Positive kernels for the spin-3/2 chain with XX couplings (1/2)^(r − 1) and short-range XX bonds

Each site n ∈ ℤ has a spin Sₙ of length 3/2 (ħ = 1), and

H = Σₙ Σᵣ J(r) (SˣₙSˣₙ₊ᵣ + SʸₙSʸₙ₊ᵣ) + Σₙ [−0.5 (SˣₙSˣₙ₊₁ + SʸₙSʸₙ₊₁)],

with J(r) = (1/2)^(r − 1) for every r ≥ 1. Bound the ground-state energy per site, e, with no cut-off on the range.

Bounds are rounded outwards (lower ones down, upper ones up), and each term of a lower bound is rounded down. Gaps and percentages come from the printed numbers.

For a block of ℓ adjacent spins with total spin T, let Q(ℓ) = (Tˣ)² + (Tʸ)² ≥ 0. Summed over positions, it holds each pair at distance r < ℓ with weight 2(ℓ − r), and each [(Sˣₙ)² + (Sʸₙ)²] with weight ℓ. Since J = 1, 1/2, 1/4, 1/8, 1/16, 1/32, … is convex, the numbers a(ℓ) = [J(ℓ − 1) − 2J(ℓ) + J(ℓ + 1)]/2 are positive: a(4) = 1/32, a(5) = 1/64, a(6) = 1/128, a(7) = 1/256, …. Per site, the sum of a(ℓ)Q(ℓ) over ℓ ≥ 4 is ½G(0) [(Sˣₙ)² + (Sʸₙ)²] + Σᵣ G(r) [SˣₙSˣₙ₊ᵣ + SʸₙSʸₙ₊ᵣ], where G equals J for r ≥ 3 and continues inwards along a straight line, G(2) = 3/8, G(1) = 1/2 and G(0) = 5/8. G is called a positive kernel because this operator is nonnegative. Odd blocks have half-integer spin and Q ≥ 1/2, so it is even at least (1/2)[a(5) + a(7) + …] ≥ 0.0104.

Taking that operator out of H leaves J − G = 1/2 at r = 1 and 1/8 at r = 2, the short-range terms, and the self-energy −(5/16) [(Sˣₙ)² + (Sʸₙ)²]. This is the sum of the translates of

K = (1/8) (Sˣ₁Sˣ₃ + Sʸ₁Sʸ₃) − (5/48) [(Sˣ₁)² + (Sʸ₁)² + (Sˣ₂)² + (Sʸ₂)² + (Sˣ₃)² + (Sʸ₃)²],

and so at least K's lowest level per site. The sectors of K begin at −(97 + 2√337)/96 ≈ −1.3929 for total Sᶻ = ±½ (12 states), −1.313 for ±3/2 (10), −1.105 for ±5/2 (6), −83/96 ≈ −0.865 for ±7/2 (3) and −0.46875 for ±9/2 (1). So e ≥ −1.3929 + 0.0104 = −1.3825.

A matrix-product state of bond dimension 24, with blocks of over 49 spins bounded piecewise by Cauchy–Schwarz, gives e ≤ −1.011. It has ⟨Q(4)⟩ = 2.31, ⟨Q(5)⟩ = 4.55, ⟨Q(6)⟩ = 6.80, ⟨Q(7)⟩ = 5.29 and ⟨Q(12)⟩ = 5.10. Its Σ a(ℓ)[⟨Q(ℓ)⟩ − min Q(ℓ)] over 4 ≤ ℓ ≤ 49 is 0.227, which is 61% of the gap from −1.011 down to −1.3825.

Using only blocks with ℓ ≥ 6 gives G(0), …, G(4) ≈ 0.2188, 0.1875, 0.15625, 0.1250, 0.0938, so J − G ≈ 0.8125, 0.3438, 0.1250, 0.0312. Sharing each remaining term unevenly among its copies on five spins gives

K = 0.05 (Sˣ₁Sˣ₂ + Sʸ₁Sʸ₂) + 0.10625 (Sˣ₂Sˣ₃ + Sʸ₂Sʸ₃) + 0.10625 (Sˣ₃Sˣ₄ + Sʸ₃Sʸ₄) + 0.05 (Sˣ₄Sˣ₅ + Sʸ₄Sʸ₅) + 0.15 (Sˣ₁Sˣ₃ + Sʸ₁Sʸ₃) + 0.0438 (Sˣ₂Sˣ₄ + Sʸ₂Sʸ₄) + 0.15 (Sˣ₃Sˣ₅ + Sʸ₃Sʸ₅) + 0.0625 (Sˣ₁Sˣ₄ + Sʸ₁Sʸ₄) + 0.0625 (Sˣ₂Sˣ₅ + Sʸ₂Sʸ₅) + 0.0312 (Sˣ₁Sˣ₅ + Sʸ₁Sʸ₅) − 0.1094 [(Sˣ₃)² + (Sʸ₃)²].

The lowest sectors of K begin at −1.15822 for total Sᶻ = ±½, −1.145 for ±3/2, −1.111 for ±5/2 and −1.058 for ±7/2. So e ≥ −1.1583 + 0.0026 (odd blocks) − 0.0005 (rounding of the couplings) = −1.1562.

Below, couplings that fit in a cluster are bounded by minimizing over density matrices with equal left and right marginals. The longer ones are each set to their least value, about −2.803 J(r), or absorbed in a kernel that equals J at those distances. It is the straight line, or an optimized one that may hold any squares of weighted sums of 25 adjacent spins and reweight the odd blocks. A gap is the distance to −1.011 as a fraction of |e| ≈ 1.011.

spins | ΣJ beyond the cluster | bond by bond | gap | straight line | gap | optimized | gap | its time
3 | 0.50 | −2.854 | 182% | −1.372 | 36% | −1.260 | 25% | 0.2 s
4 | 0.25 | −2.108 | 109% | −1.288 | 27% | −1.204 | 19% | 0.6 s
5 | 0.13 | −1.440 | 42% | −1.144 | 13% | −1.087 | 7.5% | 26 s

Altogether −1.087 ≤ e ≤ −1.011. The lower bound comes from the table's optimized entry for five spins, by a separate certificate that is not printed. On five spins the optimized kernel leaves a gap of 0.076, 5.6 times smaller than the 0.429 from bounding far bonds one by one. The kernels there, and the uncertified means of SˣₙSˣₙ₊ᵣ + SʸₙSʸₙ₊ᵣ, are:

r | J | straight-line G | optimized G | mean with the optimized G | in the trial state
0 | – | 0.219 | 0.177 | – | –
1 | 1.0 | 0.188 | 0.126 | −0.040 | −0.107
2 | 0.50 | 0.156 | 0.128 | −2.409 | −2.331
3 | 0.25 | 0.125 | 0.114 | −0.221 | 0.010
4 | 0.13 | 0.094 | 0.065 | 2.224 | 2.014